Young-diagram inequalities for an SU(3) strip with four sites and two squares per cell

For each n ∈ ℤ, the sites aₙ, bₙ, cₙ and dₙ have three states (colours), P swaps two sites, and

H = Σₙ [P(aₙ, bₙ) + P(aₙ, cₙ) + P(bₙ, dₙ) + P(aₙ, aₙ₊₁) + P(bₙ, bₙ₊₁) + P(cₙ, dₙ)].

Bound the ground-state energy per cell, e, in exact rationals.

Bounds and percentage ranges are rounded outwards (lower ends down, upper ends up), but values after ≈ are rounded to the nearest. The gap and percentages come from the printed bounds.

Averaged over n, let x = ⟨P(aₙ, bₙ)⟩, y = ⟨P(aₙ, cₙ) + P(bₙ, dₙ)⟩/2, z = ⟨P(aₙ, aₙ₊₁) + P(bₙ, bₙ₊₁)⟩/2 and u = ⟨P(cₙ, dₙ)⟩, so that e = x + 2y + 2z + u. A block here is two groups of sites, with one coupling inside each and one between them. The sum P(A) of all swaps in a group equals Σ(column − row) over the boxes of its Young diagram, which has at most three rows and is written by row lengths. The swaps across are P(A; B) = P(A ∪ B) − P(A) − P(B), and α⊗β → γ gives the diagrams of A, B and A ∪ B. A block's lowest level, averaged over its images under the lattice's symmetries, is a linear inequality on the means, and a linear program combines these.

Single bonds give x ≥ −1, y ≥ −1, z ≥ −1 and u ≥ −1, so e ≥ −1 − 2 − 2 − 1 = −6. Such blocks of three gain nothing in x, y, z and u alone.

Blocks of four sites:
- P(a₁, d₁; b₁, c₁) is least for [11]⊗[2] → [211], at −2 + 1 − 1 = −2, tied with [2]⊗[11] → [211] and [2]⊗[2] → [22], so x + 2y + u ≥ −2 (the last optimum had −4).
- P(a₁, b₂; b₁, a₂) is least for [11]⊗[2] → [211], at −2 + 1 − 1 = −2, tied with [2]⊗[11] → [211] and [2]⊗[2] → [22], so x + z ≥ −1 (was −2).
- P(a₁, c₂, a₃; a₂) is least for [21]⊗[1] → [211], at −2 − 0 = −2, so y + 2z ≥ −2 (was −3).
Then e = (3/5)(x + 2y + u) + (2/5)(x + z) + (4/5)(y + 2z) + (2/5)u ≥ −6/5 − 2/5 − 8/5 − 2/5 = −18/5 = −3.6. An optimal point is x = −1/5, y = −2/5, z = −4/5, u = −1.

Blocks of five sites:
- P(a₁, b₂, c₂, a₃; a₂) is least for [22]⊗[1] → [221], at −2 − 0 = −2, tied with [31]⊗[1] → [311], so x + y + 2z ≥ −2 (was −11/5).
Then e = (1/2)(x + y + 2z) + (1/2)(x + 2y + u) + (1/2)(y + 2z) + (1/2)u ≥ −1 − 1 − 1 − 1/2 = −7/2 = −3.5. An optimal point is x = 0, y = −1/2, z = −3/4, u = −1. Such blocks of six gain nothing in x, y, z and u alone.

Bring in the uncoupled p = ⟨P(aₙ, dₙ) + P(bₙ, cₙ)⟩/2, q = ⟨P(aₙ, dₙ₊₁) + P(bₙ, cₙ₊₁) + P(cₙ, bₙ₊₁) + P(dₙ, aₙ₊₁)⟩/4, r = ⟨P(aₙ, cₙ₊₁) + P(bₙ, dₙ₊₁) + P(cₙ, aₙ₊₁) + P(dₙ, bₙ₊₁)⟩/4 and t = ⟨P(aₙ, aₙ₊₂) + P(bₙ, bₙ₊₂)⟩/2, which must cancel in the end:
- P(b₁, c₁, a₂, a₃; a₁) is least for [22]⊗[1] → [221], at −2 − 0 = −2, tied with [31]⊗[1] → [311], so x + y + z + t ≥ −2.
- 3P(a₁, d₂, a₃; a₂, c₂) + P(a₁, d₂, a₃) + 3P(a₂, c₂) is least for [21]⊗[11] → [221], at 3(−2 − 0 + 1) + 0 + 3×(−1) = −6, tied with [21]⊗[2] → [221] and [3]⊗[11] → [311], so 3y + 6z + 3u + 3p + 2q + 6r + t ≥ −6.
- 3P(a₁, c₂, a₃; a₂) − P(a₁, c₂, a₃) is least for [21]⊗[1] → [211], at 3(−2 − 0) − 0 = −6, tied with [3]⊗[1] → [31], so 3y + 6z − 2r − t ≥ −6.
- 2P(b₁, c₁; d₁) − P(b₁, c₁) is least for [11]⊗[1] → [111], at 2(−3 + 1) − (−1) = −3, tied with [2]⊗[1] → [21], so 2y + 2u − p ≥ −3.
- −2P(a₁, a₃; d₂) + P(a₁, a₃) is least for [11]⊗[1] → [21], at −2(0 + 1) + (−1) = −3, tied with [2]⊗[1] → [3], so −4q + t ≥ −3.
Then e = (22/39)(x + y + 2z) + (2/39)(x + y + z + t) + (5/13)(x + 2y + u) + (4/117)(3y + 6z + 3u + 3p + 2q + 6r + t) + (4/39)(3y + 6z − 2r − t) + (4/39)(2y + 2u − p) + (4/13)u + (2/117)(−4q + t) ≥ −44/39 − 4/39 − 10/13 − 8/39 − 8/13 − 4/13 − 4/13 − 2/39 = −136/39 ≈ −3.4872. An optimal point is x = −1/39, y = −19/39, z = −29/39, u = −1, p = 1/39, q = 22/39, r = 16/39, t = −29/39.

All two-group blocks of up to six among nine consecutive sites (ordered a₁, b₁, c₁, d₁, a₂, …), with 16 unknowns, give e ≥ −31/9 ≈ −3.4444 from 7 inequalities, a separate certificate that is not printed. The uncoupled p, q, r and t were picked with hindsight, by trying subsets of the means in this program's certificate.

From above, take products of antisymmetrized blocks. A swap is −1 inside one, and between blocks its mean is the chance of equal colours. Periods of 1, 2 and 3 cells were searched.
- Single sites, repeated every two cells: give colour 1 to a₁, d₁, b₂, c₂ and colour 2 to b₁, c₁, a₂, d₂. Then x = 0, y = 0, z = 0 and u = 0, so e ≤ 0.
- Pairs, repeated every two cells: antisymmetrize a₁c₁ in colours {1, 2}, b₁d₁ in colours {1, 3} and c₂d₂ in colours {1, 2}; give colour 2 to b₂ and colour 3 to a₂. Then x = (1/4 + 0)/2 = 1/8, y = (−2×1 + 0 + 1/2)/4 = −3/8, z = 0 and u = (1/4 − 1)/2 = −3/8, so e ≤ −1.
- Up to three sites, repeated every three cells: antisymmetrize a₁a₂a₃ in a singlet, b₁c₁d₁ in a singlet, b₂c₂d₂ in a singlet and b₃c₃d₃ in a singlet. Then x = 1/3, y = (3×1/3 − 3×1)/6 = −1/3, z = (−2×1 + 4×1/3)/6 = −1/9 and u = −1, so e ≤ −14/9 ≈ −1.5556.

Numerically, weighted clusters of 9 sites certify e ≥ −3.128 (0.4 s for the best cluster tried), and a matrix-product state of bond dimension 32 certifies e ≤ −2.412 (6 s). The gap between the rational bounds −31/9 (from all two-group blocks) and −14/9 is 1.89, about 43% of the best upper bound's depth below the infinite-temperature energy of 2. By the numerical bounds, the rational lower bound's own error is 16 to 55% of that gap.

The matrix-product state has x = −0.008, y = −0.557, z = −0.347, u = −0.595, p = 0.413, q = 0.360, r = 0.168 and t = 0.417 (uncertified).

With coupling J on the u bonds, e = x + 2y + 2z + Ju. Leaving out the uncoupled pairs, the inequalities above give:

J | optimal x, y, z, u | e ≥
0 to 1/2 | 0, −1, −1/2, 0 | −3
1/2 to 4 | 0, −1/2, −3/4, −1 | −5/2 − J